Which solvable potential comes closest to a potential that changes its power?

In the continuum in three dimensions, H = −∇² + V(r) (ħ = 1, mass ½), with V(r) = 4r³/(1 + r). With n radial nodes, bound the levels (n = 1, ℓ = 2), (n = 3, ℓ = 0), (n = 0, ℓ = 6) and (n = 2, ℓ = 3) by pointwise comparison with solvable potentials. Errors, in brackets, are relative to the kinetic energy.

Bounds are rounded outwards (lower ones down, upper ones up). Errors and the gap come from the printed numbers.

Let U be V plus the centrifugal term. If U − W ≥ c everywhere, min–max puts each level above c plus W's level, and U − W ≤ c puts it below. Each c is proved in interval arithmetic, for rounded parameters. Only some of the forms tried are listed. On each side the last is the best, leaving aside any that barely improves on a simpler one. Errors are measured from the middle of the node count's interval.

For n = 1, ℓ = 2, U = 4r³/(1 + r) + 6/r², and a validated node count gives 17.962 < E < 17.963, with a kinetic energy near 9.67.
- The oscillator form, W = s(s − 1)/r² + b²r², has the level b(4n + 2s + 1). With s = 3 and b = 1.74: W = 6/r² + 3.0276r² and U − W ≥ −1.479, tightest at r ≈ 1.8. Adding 1.74·11 ≈ 19.140 gives E ≥ 17.66 (3.1%).
- From below, the search found no gain from moving s away from 3 in the oscillator form.
- Oscillator, with s = 3 and b = 2: W = 6/r² + 4r² and U − W ≤ 0, tightest at r = 0. Adding 2·11 ≈ 22.000 gives E ≤ 22.00 (42%).
- Pseudoharmonic, with s = 3.55 and b = 2: W = 9.0525/r² + 4r² and U − W ≤ −4.73, tightest at r ≈ 1.2. Adding 2·12.1 ≈ 24.200 gives E ≤ 19.47 (16%).
- The trigonometric Rosen–Morse form, W = s(s − 1)α²/sin²(αr) − bα cot(αr), has the level −b²/(2n + 2s)² + α²(n + s)² inside a wall at π/α. With α = 0.83, s = 3.9 and b = 12.7: W = 7.791459/sin²(0.83r) − 10.541 cot(0.83r) and U − W ≤ 3.479, tightest at r ≈ 0.83 and 2.2. Adding 4.067² − (12.7/9.8)² ≈ 14.8611 gives E ≤ 18.35 (4.0%).
The gap is 7.1%. This is how far the two best curves lie from U:
r | 0.57 | 0.87 | 1.8 | 2.3 | 2.7
probability inside r | 2% | 15% | 47% | 86% | 98%
oscillator, below | 0.967 | 0.596 | 0.001 | 0.211 | 0.687
trigonometric Rosen–Morse, above | 1.475 | 0.010 | 0.322 | 0.060 | 2.418

For n = 3, ℓ = 0, U = 4r³/(1 + r), and a validated node count gives 25.202 < E < 25.203, with a kinetic energy near 13.5.
- Oscillator, with s = 1 and b = 1.77: W = 3.1329r² and U − W ≥ −1.868, tightest at r ≈ 2.1. Adding 1.77·15 ≈ 26.550 gives E ≥ 24.68 (3.9%).
- Oscillator, with s = 1 and b = 2: W = 4r² and U − W ≤ 0, tightest at r = 0. Adding 2·15 ≈ 30.00 gives E ≤ 30.0 (36%).
- Pseudoharmonic, with s = 1.21 and b = 2: W = 0.2541/r² + 4r² and U − W ≤ −1.6, tightest at r ≈ 0.59. Adding 2·15.42 ≈ 30.84 gives E ≤ 29.3 (30%).
- Trigonometric Rosen–Morse, with α = 0.88, s = 2.07 and b = 9.67: W = 1.71521856/sin²(0.88r) − 8.5096 cot(0.88r) and U − W ≤ 9.1, tightest at r ≈ 0.45 and 2.6. Adding 4.4616² − (9.67/10.14)² ≈ 19.00 gives E ≤ 28.1 (21%).

For n = 0, ℓ = 6, U = 4r³/(1 + r) + 42/r², and a validated node count gives 24.7818 < E < 24.7819, with a kinetic energy near 13.3.
- Oscillator, with s = 7 and b = 1.77: W = 42/r² + 3.1329r² and U − W ≥ −1.8676, tightest at r ≈ 2.1. Adding 1.77·15 ≈ 26.5500 gives E ≥ 24.682 (0.75%).
- Oscillator, with s = 7 and b = 2: W = 42/r² + 4r² and U − W ≤ 0, tightest at r = 0. Adding 2·15 ≈ 30.00 gives E ≤ 30.0 (39%).
- Pseudoharmonic, with s = 7.89 and b = 2: W = 54.3621/r² + 4r² and U − W ≤ −8.403, tightest at r ≈ 1.9. Adding 2·16.78 ≈ 33.560 gives E ≤ 25.16 (2.8%).
- Trigonometric Rosen–Morse, with α = 0.59, s = 8.94 and b = 39.4: W = 24.70939116/sin²(0.59r) − 23.246 cot(0.59r) and U − W ≤ 1.8781, tightest at r ≈ 1.7 and 2.5. Adding 5.2746² − (39.4/17.88)² ≈ 22.9656 gives E ≤ 24.844 (0.47%).

For n = 2, ℓ = 3, U = 4r³/(1 + r) + 12/r², and a validated node count gives 28.665 < E < 28.666, with a kinetic energy near 15.3.
- Oscillator, with s = 4 and b = 1.78: W = 12/r² + 3.1684r² and U − W ≥ −2.026, tightest at r ≈ 2.2. Adding 1.78·17 ≈ 30.260 gives E ≥ 28.23 (2.8%).
- Oscillator, with s = 4 and b = 2: W = 12/r² + 4r² and U − W ≤ 0, tightest at r = 0. Adding 2·17 ≈ 34.00 gives E ≤ 34.0 (35%).
- Pseudoharmonic, with s = 4.65 and b = 2: W = 16.9725/r² + 4r² and U − W ≤ −5.79, tightest at r ≈ 1.4. Adding 2·18.3 ≈ 36.60 gives E ≤ 30.9 (15%).
- Trigonometric Rosen–Morse, with α = 0.69, s = 5.31 and b = 22.9: W = 10.89607221/sin²(0.69r) − 15.801 cot(0.69r) and U − W ≤ 6.291, tightest at r ≈ 0.95 and 2.7. Adding 5.0439² − (22.9/14.62)² ≈ 22.987 gives E ≤ 29.28 (4.0%).

By these comparisons, the step from (n = 1, ℓ = 2) up to (n = 0, ℓ = 6) is between 6.33 and 7.19, which proves their order.